Certified correlations of a spin-(½, 3/2, ½) Heisenberg strip with three sites, one hexagon and one octagon per cell

Each cell n ∈ ℤ has spins aₙ, bₙ and cₙ of lengths ½, 3/2 and ½ (ħ = 1), and

H = Σₙ [aₙ·bₙ + bₙ·aₙ₊₁ + aₙ·cₙ + cₙ·aₙ₊₂].

Bound the mean of O = aₙ·aₙ₊₁, averaged over n, in every ground state, and then other correlations.

Bounds, including those on probabilities, are rounded outwards (lower ones down, upper ones up). Widths and probabilities come from the printed bounds.

The spectrum of O runs from −0.75 to 0.25. A matrix-product state of bond dimension χ = 48 has energy at most U = −2.4653 per cell. A ground state of H is a trial state for H + tΣₙO, so if that operator's energy is at least L(t), then t⟨O⟩ ≥ L(t) − U.

For t = 0.5, that operator is the sum of the translates of

K = 0.15 a₂·b₂ + 0.85 a₃·b₃ + b₂·a₃ + a₃·c₃ + c₁·a₃ + 0.5 a₂·a₃.

The cluster also holds c₂, which this operator leaves free but the sectors count. The lowest sectors of K begin at −2.401 for total spin 5/2, −2.401 for 7/2 and −2.363 for 9/2. So ⟨O⟩ ≥ (−2.401 + 2.4653)/0.5 ≥ 0.128.

Averaged over translations, any state's density matrix on the consecutive sites b₁, c₁, a₂, b₂, c₂, a₃, b₃, c₃, a₄ (written b₁…a₄) has equal marginals on its first and last six spins. Minimizing the energy over all such matrices, at round values of t picked with hindsight from the optimization below, gives:

t | L(t) | ⟨O⟩
−2 | −2.929 | ≤ 0.232
−1 | −2.697 | ≤ 0.232
−0.5 | −2.586 | ≤ 0.242
0.2 | −2.4349 | ≥ 0.152
0.5 | −2.374 | ≥ 0.182
1 | −2.283 | ≥ 0.182

With t optimized for each side, and shown rounded, the interval closes as follows. Each row rests on separate certificates, which are not printed. At infinite t, H drops out, which leaves a bound on O alone, such as an end of its spectrum. Widths are fractions of the operator's spectral range.

best cluster tried of each length, by L(0) | L(0) | best t (lower, upper) | ⟨O⟩ | width | time
c₁…a₃ | −2.967 | 2.35, −∞ | −0.080 to 0.25 | 33% | 0.08 s
b₁…a₃ | −2.724 | 1.95, −∞ | −0.015 to 0.25 | 27% | 0.2 s
c₁…c₃ | −2.492 | 0.767, −26 | 0.167 to 0.25 | 8.3% | 0.4 s
b₁…c₃ | −2.480 | 0.65, −2.3 | 0.183 to 0.236 | 5.3% | 1 s
b₁…a₄ | −2.477 | 0.69, −1.4 | 0.186 to 0.231 | 4.5% | 7 s

Without any U, b₁…a₄ allows −0.501 to 0.25; with U = −1.99999 (χ = 1), −0.072 to 0.25; with U = −2.357 (χ = 2), 0.097 to 0.25.

The same method bounds other means. The last two columns, from the density matrix that gives L(0) and from the trial state, are uncertified.

operator | spectral range | proved on b₁…a₄ | width | at L(0) | trial state
aₙ·bₙ | 2 | −1.002 to −0.848 | 7.7% | −0.929 | −0.930
aₙ·cₙ | 1 | −0.361 to −0.257 | 10% | −0.310 | −0.303
bₙ·cₙ | 2 | 0.684 to 0.740 | 2.8% | 0.721 | 0.720
cₙ·aₙ₊₁ | 1 | −0.255 to −0.160 | 9.5% | −0.207 | −0.205
aₙ·aₙ₊₁ | 1 | 0.186 to 0.231 | 4.5% | 0.212 | 0.200
bₙ·bₙ₊₁ | 6 | 2.077 to 2.220 | 2.4% | 2.162 | 2.150
cₙ·cₙ₊₁ | 1 | 0.206 to 0.249 | 4.3% | 0.240 | 0.231
aₙ·bₙ₊₁ | 2 | −0.841 to −0.517 | 16% | −0.622 | −0.599
bₙ·cₙ₊₁ | 2 | 0.678 to 0.75 | 3.6% | 0.750 | 0.716

These averages over n have consequences. The spins aₙ and bₙ are entangled for at least some n, as −0.848 < −0.75, the limit for separable states. The spins aₙ and cₙ are entangled for at least some n, as −0.257 < −0.25, and form a singlet with mean probability 50.7 to 61.1%.